LiH³⁺ in a hard spheroid

Let r₁ and r₂ be the distances from z = −0.25 and z = 0.25 on the axis. An electron is kept to r₁ + r₂ < 1, with ψ = 0 on the boundary and H = −½∇² − 1/r₁ − 3/r₂, in atomic units. Enclose E, the lowest level with L_z = 1, in the 3D continuum.

Bounds are rounded outwards (lower ones down, upper ones up), as are the least and greatest ratios before they are added. Gaps come from the printed numbers.

Removing the wall and merging the charges gives E ≥ −2.

With ξ, η = (r₁ ± r₂)/0.5 and ψ = (x + iy) f(ξ)g(η), 2r₁r₂(H − ε)ψ/ψ = α(ξ) + β(η), where
  αf = (1 − ξ²)f″ − 4ξf′ − (0.125εξ² + 2ξ)f,
  βg = (η² − 1)g″ + 4ηg′ + (0.125εη² − η)g.
For positive f and g that vanish at the wall, min α + min β ≥ 0 proves E ≥ ε, and max α + max β ≤ 0 proves E ≤ ε, since (H − ε)ψ/ψ then has one sign (Barta). Put ξ = 1 + t in f and η = 1 − 2t in g, with derivatives in t from now on. When a quotient's numerator and denominator are expanded in t^j(1 − t)^(n − j), it is a weighted mean of the ratios of their coefficients.

At ε = 37:
  αf = −(2t + t²)f″ − (4 + 4t)f′ − (6.625 + 11.25t + 4.625t²)f, and a finite α needs f″(1) = −(8/3)f′(1),
  f = (1 − t)(22 − 12t − 3t² + 2t³) = 22 − 34t + 9t² + 5t³ − 2t⁴,
  α = (−9.75 − 4t + 7.125t² + 20t³ − 8.625t⁴ − 9.25t⁵)/(22 − 12t − 3t² + 2t³),
  with ratios −9.75/22 ≈ −0.4432, −52.75/98 ≈ −0.5383, −106.375/169 ≈ −0.6294, −80.125/141 ≈ −0.5683, −12/57 ≈ −0.2105, −4.5/9 ≈ −0.5000.
  βg = −(t − t²)g″ − (2 − 4t)g′ + (3.625 − 16.5t + 18.5t²)g,
  g = 6 + 8t − 6t² − 13t³ + 11t⁴ − 2t⁵,
  β = (5.75 − 2t + 53.25t² − 254.125t³ + 511.375t⁴ − 509.25t⁵ + 236.5t⁶ − 37t⁷)/(6 + 8t − 6t² − 13t³ + 11t⁴ − 2t⁵),
  with ratios 5.75/6 ≈ 0.9583, 38.25/50 ≈ 0.7650, 162/168 ≈ 0.9643, 183.375/287 ≈ 0.6389, 188.625/269 ≈ 0.7012, (987/8)/139 ≈ 0.8876, 30.125/37 ≈ 0.8142, 4.5/4 ≈ 1.1250.
Since −0.630 + 0.638 > 0, E ≥ 37.

At ε = 42:
  αf = −(2t + t²)f″ − (4 + 4t)f′ − (7.25 + 12.5t + 5.25t²)f,
  f = (1 − t)(7 − 3t − 2t² + t³) = 7 − 10t + t² + 3t³ − t⁴,
  α = (−10.75 + 2.25t + 1.25t² + 5.5t³ − 2t⁴ − 5.25t⁵)/(7 − 3t − 2t² + t³),
  with ratios −10.75/7 ≈ −1.536, −51.5/32 ≈ −1.609, −97.25/56 ≈ −1.737, −84.75/47 ≈ −1.803, −32/19 ≈ −1.684, −9/3 ≈ −3.000.
  βg = −(t − t²)g″ − (2 − 4t)g′ + (4.25 − 19t + 21t²)g,
  g = 3 + 5t − 5t² − 4t³ + 3t⁴,
  β = (2.75 + 14.25t − 55.25t² + 51t³ + 67.75t⁴ − 141t⁵ + 63t⁶)/(3 + 5t − 5t² − 4t³ + 3t⁴),
  with ratios 2.75/3 ≈ 0.917, 30.75/23 ≈ 1.337, 57.25/65 ≈ 0.881, 27.5/86 ≈ 0.320, 73/56 ≈ 1.304, 14.25/17 ≈ 0.838, 2.5/2 ≈ 1.250.
Since −1.53 + 1.34 < 0, E ≤ 42.

Polynomials fitted to flatten α and β do better, and are checked exactly. Numerical solutions guide the fits and each ε. The ranges are taken at ε ≈ E, and gaps are relative to the rise 40.4 above the free level for charge 4.
degree | range of α | range of β | lower | upper | relative gap | seconds
2 | 5.9 | 1.1 | 34 | 69 | 0.87 | 0.1
3 | 1.5 | 0.54 | 34 | 53 | 0.47 | 0.2
4 | 0.17 | 0.069 | 37.8 | 39.0 | 0.030 | 0.1
6 | 0.0014 | 0.0021 | 38.342 | 38.360 | 4.5e-4 | 0.1
8 | 8.1e-6 | 3.7e-5 | 38.35127 | 38.35149 | 5.4e-6 | 0.2
11 | 1.6e-9 | 5.4e-8 | 38.35137927 | 38.35137955 | 6.9e-9 | 0.2
α and β approach the separation constants −0.8340 and 0.8340 (uncertified).

Scaling the wall and both foci together:
focus's z | lower | upper
0.175 | 86.1809 | 86.1810
0.225 | 48.9494 | 48.9495
0.25 | 38.3513 | 38.3514
0.35 | 16.8895 | 16.8896